Valence bonds for a Heisenberg magnet on a pentagon

Site i has spin sᵢ and spin vector Sᵢ (ħ = 1). Enclose the lowest level E₀ of total spin 1/2, for
  (a) H = 2S₁·S₂ + S₁·S₅ + 2S₂·S₃ + S₃·S₄ + 2S₄·S₅, with all spins 1/2
  (b) H = S₁·S₂ + 2S₁·S₅ + 2S₂·S₃ + 5S₃·S₄ + 5S₄·S₅, with all spins 1/2
  (c) H = 4S₁·S₂ + 3S₁·S₅ + 4S₂·S₃ + 4S₃·S₄ + 4S₄·S₅, with all spins 1/2

Bounds, including those on percentages, are rounded outwards (lower ones down, upper ones up). Percentages come from the rounded numbers as printed.

(a) Let (i j) be the singlet ↑ᵢ↓ⱼ − ↓ᵢ↑ⱼ, and let the unpaired spin point up. A basis is a = (1 2)(3 4), b = (2 3)(4 5), c = (1 2)(4 5), d = (1 4)(2 3), e = (2 5)(3 4). The operator Tᵢⱼ = ½ − 2Sᵢ·Sⱼ is 1 minus the swap, and crossed bonds reduce by (1 3)(2 4) = (1 2)(3 4) + (1 4)(2 3) and (1 3)↑₂ = (1 2)↑₃ + (2 3)↑₁. It turns a, b, c, d, e into
  T₁₂: 2a, −c, 2c, −a, −a
  T₁₅: a + e, b + d, −a − b − d − e, b + d, a + e
  T₂₃: −d, 2b, −b, 2d, −b
  T₃₄: 2a, −e, −a, −a, 2e
  T₄₅: −c, 2b, 2c, −b, −b
Here H = 2 + K/2 with K = −2T₁₂ − T₁₅ − 2T₂₃ − T₃₄ − 2T₄₅, and
  Ka = −7a + 2c + 2d − e
  Kb = −9b + 2c − d + e
  Kc = 2a + 3b − 8c + d + e
  Kd = 3a + b − 5d
  Ke = a + 4b − 3e

The characteristic polynomial is x⁵ + 32x⁴ + 380x³ + 2056x² + 4976x + 4352 = (x² + 14x + 32)(x³ + 18x² + 96x + 136). At x = −10 − u, x³ + 18x² + 96x + 136 is −(u³ + 12u² + 36u + 24), which has no zero for u ≥ 0. The lowest root is −7 − √17 ≈ −11.1231. Hence E₀ = −3/2 − √17/2 ≈ −3.5616. The best single pairing, (2 3)(4 5), has −3, so resonance supplies about 16% of E₀.

(b) Here H = 15/4 + K/2 with K = −T₁₂ − 2T₁₅ − 2T₂₃ − 5T₃₄ − 5T₄₅, and
  Ka = −14a + 5c + 2d − 2e
  Kb = −16b + c − 2d + 5e
  Kc = 7a + 4b − 12c + 2d + 2e
  Kd = 6a + 3b − 6d
  Ke = −a + 7b − 12e

The characteristic polynomial is x⁵ + 60x⁴ + 1330x³ + 13396x² + 60861x + 99072 = (x² + 26x + 129)(x³ + 34x² + 317x + 768). At x = −20.18 − u, x³ + 34x² + 317x + 768 is −(u³ + 26.54u² + 166.4572u + 1.10…), and at x = −20.17 it has the other sign, about 0.55. The factor x² + 26x + 129 first vanishes at −13 − 2√10 ≈ −19.32. So the lowest root lies between −20.18 and −20.17. Hence −6.34 ≤ E₀ ≤ −6.335. The best single pairing, (1 5)(3 4), has −21/4, so resonance supplies between 17% and 18% of E₀.

(c) Here H = 19/4 + K/2 with K = −4T₁₂ − 3T₁₅ − 4T₂₃ − 4T₃₄ − 4T₄₅, and
  Ka = −19a + 4c + 4d − 3e
  Kb = −19b + 4c − 3d + 4e
  Kc = 7a + 7b − 16c + 3d + 3e
  Kd = 8a + b − 11d
  Ke = a + 8b − 11e

The characteristic polynomial is x⁵ + 76x⁴ + 2164x³ + 28448x² + 170880x + 378880 = (x² + 30x + 160)(x³ + 46x² + 624x + 2368). At x = −24.42 − u, x³ + 46x² + 624x + 2368 is −(u³ + 27.26u² + 166.3692u + 1.14…), and at x = −24.41 it is about 0.52. The factor x² + 30x + 160 first vanishes at −15 − √65 ≈ −23.06. So the lowest root lies between −24.42 and −24.41. Hence −7.46 ≤ E₀ ≤ −7.455. The best single pairing, (2 3)(4 5), has −6, so resonance supplies between 19% and 20% of E₀.